Which solvable potential comes closest to a Coulomb-plus-square-root potential for bottom–charm mesons?

In the continuum in three dimensions, H = −0.4∇² + V(r), in GeV and GeV⁻¹, for a reduced mass of 1.25, with V(r) = −0.35/r + 0.7√r. With n radial nodes, bound the levels (n = 0, ℓ = 0), (n = 1, ℓ = 0), (n = 0, ℓ = 2) and (n = 1, ℓ = 1) by pointwise comparison with solvable potentials. Errors, in brackets, are relative to the kinetic energy.

Bounds are rounded outwards (lower ones down, upper ones up). Errors and the gap come from the printed numbers.

Let U be V plus the centrifugal term. If U − W ≥ c everywhere, min–max puts each level above c plus W's level, and U − W ≤ c puts it below. Each c is proved in interval arithmetic, for rounded parameters. Only some of the forms tried are listed. On each side the last is the best, leaving aside any that barely improves on a simpler one. Errors are measured from the middle of the node count's interval.

For n = 0, ℓ = 0, U = −0.35/r + 0.7√r, and a validated node count gives 0.8564 < E < 0.8565, with a kinetic energy near 0.370.
- The Coulomb form, W = 0.4[s(s − 1)/r² − b/r], has the level 0.4[−b²/(2n + 2s)²]. With s = 1 and b = 1.85: W = −0.74/r and U − W ≥ 1.0885, tightest at r ≈ 1.1. Adding 0.4[−(1.85/2)²] ≈ −0.3423 gives E ≥ 0.746 (30%).
- The Pöschl–Teller form, W = 0.4[α²s(s − 1)/sinh²(αr) − α²b(b + 1) sech²(αr)], has the level 0.4[−α²(b − s − 2n)²] if b > s + 2n. With α = 0.78, s = 0.78 and b = 1.7: W = −0.041760576/sinh²(0.78r) − 1.1170224 sech²(0.78r) and U − W ≥ 0.9952, tightest at r ≈ 0.37 and 1.7. Adding 0.4[−(0.78·0.92)²] ≈ −0.2060 gives E ≥ 0.789 (18%).
- From below, the search found no gain from moving s away from 1 in the Coulomb form.
- The oscillator form, W = 0.4[s(s − 1)/r² + b²r²], has the level 0.4[b(4n + 2s + 1)]. With s = 1 and b = 0.544: W = 0.1183744r² and U − W ≤ 0.3649, tightest at r ≈ 1.7. Adding 0.4[0.544·3] ≈ 0.6528 gives E ≤ 1.018 (44%).
- The trigonometric Rosen–Morse form, W = 0.4[s(s − 1)α²/sin²(αr) − bα cot(αr)], has the level 0.4[−b²/(2n + 2s)² + α²(n + s)²] inside a wall at π/α. With α = 0.7, s = 1.12 and b = 1.69: W = 0.0263424/sin²(0.7r) − 0.4732 cot(0.7r) and U − W ≤ 0.8698, tightest at r ≈ 0.44 and 2.0. Adding 0.4[0.784² − (1.69/2.24)²] ≈ 0.0182 gives E ≤ 0.888 (8.5%).
- From above, the search found no gain from moving s away from 1 in the oscillator form.
The gap is 27%. This is how far the two best curves lie from U:
r | 0.33 | 0.72 | 1.4 | 2.2 | 3.2
probability inside r | 2% | 15% | 53% | 85% | 98%
Pöschl–Teller, below | 0.009 | 0.059 | 0.013 | 0.025 | 0.179
trigonometric Rosen–Morse, above | 0.019 | 0.017 | 0.012 | 0.002 | 0.144

For n = 1, ℓ = 0, U = −0.35/r + 0.7√r, and a validated node count gives 1.4309 < E < 1.4310, with a kinetic energy near 0.391.
- Coulomb, with s = 1 and b = 3.66: W = −1.464/r and U − W ≥ 1.5445, tightest at r ≈ 2.2. Adding 0.4[−(3.66/4)²] ≈ −0.3349 gives E ≥ 1.209 (57%).
- Pöschl–Teller, with α = 0.41, s = 0.72 and b = 4.23: W = −0.013555584/sinh²(0.41r) − 1.487543796 sech²(0.41r) and U − W ≥ 1.5147, tightest at r ≈ 0.40 and 3.6. Adding 0.4[−(0.41·1.51)²] ≈ −0.1533 gives E ≥ 1.361 (18%).
- Oscillator, with s = 1 and b = 0.272: W = 0.0295936r² and U − W ≤ 0.8475, tightest at r ≈ 3.6. Adding 0.4[0.272·7] ≈ 0.7616 gives E ≤ 1.610 (46%).
- Trigonometric Rosen–Morse, with α = 0.42, s = 1.33 and b = 2.71: W = 0.030968784/sin²(0.42r) − 0.45528 cot(0.42r) and U − W ≤ 1.2313, tightest at r ≈ 0.59 and 4.0. Adding 0.4[0.9786² − (2.71/4.66)²] ≈ 0.2478 gives E ≤ 1.480 (13%).

For n = 0, ℓ = 2, U = −0.35/r + 0.7√r + 2.4/r², and a validated node count gives 1.55503 < E < 1.55504, with a kinetic energy near 0.378.
- Coulomb, with s = 3 and b = 5.73: W = 2.4/r² − 2.292/r and U − W ≥ 1.8588, tightest at r ≈ 3.1. Adding 0.4[−(5.73/6)²] ≈ −0.36481 gives E ≥ 1.493 (16%).
- Pöschl–Teller, with α = 0.21, s = 2.6 and b = 7.57: W = 0.0733824/sinh²(0.21r) − 1.144393236 sech²(0.21r) and U − W ≥ 1.98571, tightest at r ≈ 2.2 and 4.3. Adding 0.4[−(0.21·4.97)²] ≈ −0.43572 gives E ≥ 1.5499 (1.4%).
- Oscillator, with s = 3 and b = 0.273: W = 2.4/r² + 0.0298116r² and U − W ≤ 0.8447, tightest at r ≈ 3.6. Adding 0.4[0.273·7] ≈ 0.7644 gives E ≤ 1.610 (15%).
- Trigonometric Rosen–Morse, with α = 0.26, s = 3.64 and b = 6.22: W = 0.259843584/sin²(0.26r) − 0.64688 cot(0.26r) and U − W ≤ 1.49335, tightest at r ≈ 2.2 and 4.4. Adding 0.4[0.9464² − (6.22/7.28)²] ≈ 0.06627 gives E ≤ 1.5597 (1.2%).

For n = 1, ℓ = 1, U = −0.35/r + 0.7√r + 0.8/r², and a validated node count gives 1.6751 < E < 1.6752, with a kinetic energy near 0.404.
- Coulomb, with s = 2 and b = 5.7: W = 0.8/r² − 2.28/r and U − W ≥ 1.855, tightest at r ≈ 3.1. Adding 0.4[−(5.7/6)²] ≈ −0.3610 gives E ≥ 1.494 (45%).
- Pöschl–Teller, with α = 0.23, s = 1.65 and b = 7.36: W = 0.0226941/sinh²(0.23r) − 1.301966336 sech²(0.23r) and U − W ≥ 1.9472, tightest at r ≈ 1.2 and 4.9. Adding 0.4[−(0.23·3.71)²] ≈ −0.29125 gives E ≥ 1.655 (5.0%).
- Oscillator, with s = 2 and b = 0.225: W = 0.8/r² + 0.02025r² and U − W ≤ 0.9971, tightest at r ≈ 4.5. Adding 0.4[0.225·9] ≈ 0.8100 gives E ≤ 1.808 (33%).
- Trigonometric Rosen–Morse, with α = 0.28, s = 2.6 and b = 5.17: W = 0.1304576/sin²(0.28r) − 0.57904 cot(0.28r) and U − W ≤ 1.4935, tightest at r ≈ 1.4 and 5.2. Adding 0.4[1.008² − (5.17/7.2)²] ≈ 0.2002 gives E ≤ 1.694 (4.7%).

By these comparisons, the step from (n = 1, ℓ = 0) up to (n = 0, ℓ = 2) is between 0.06 and 0.20, which proves their order.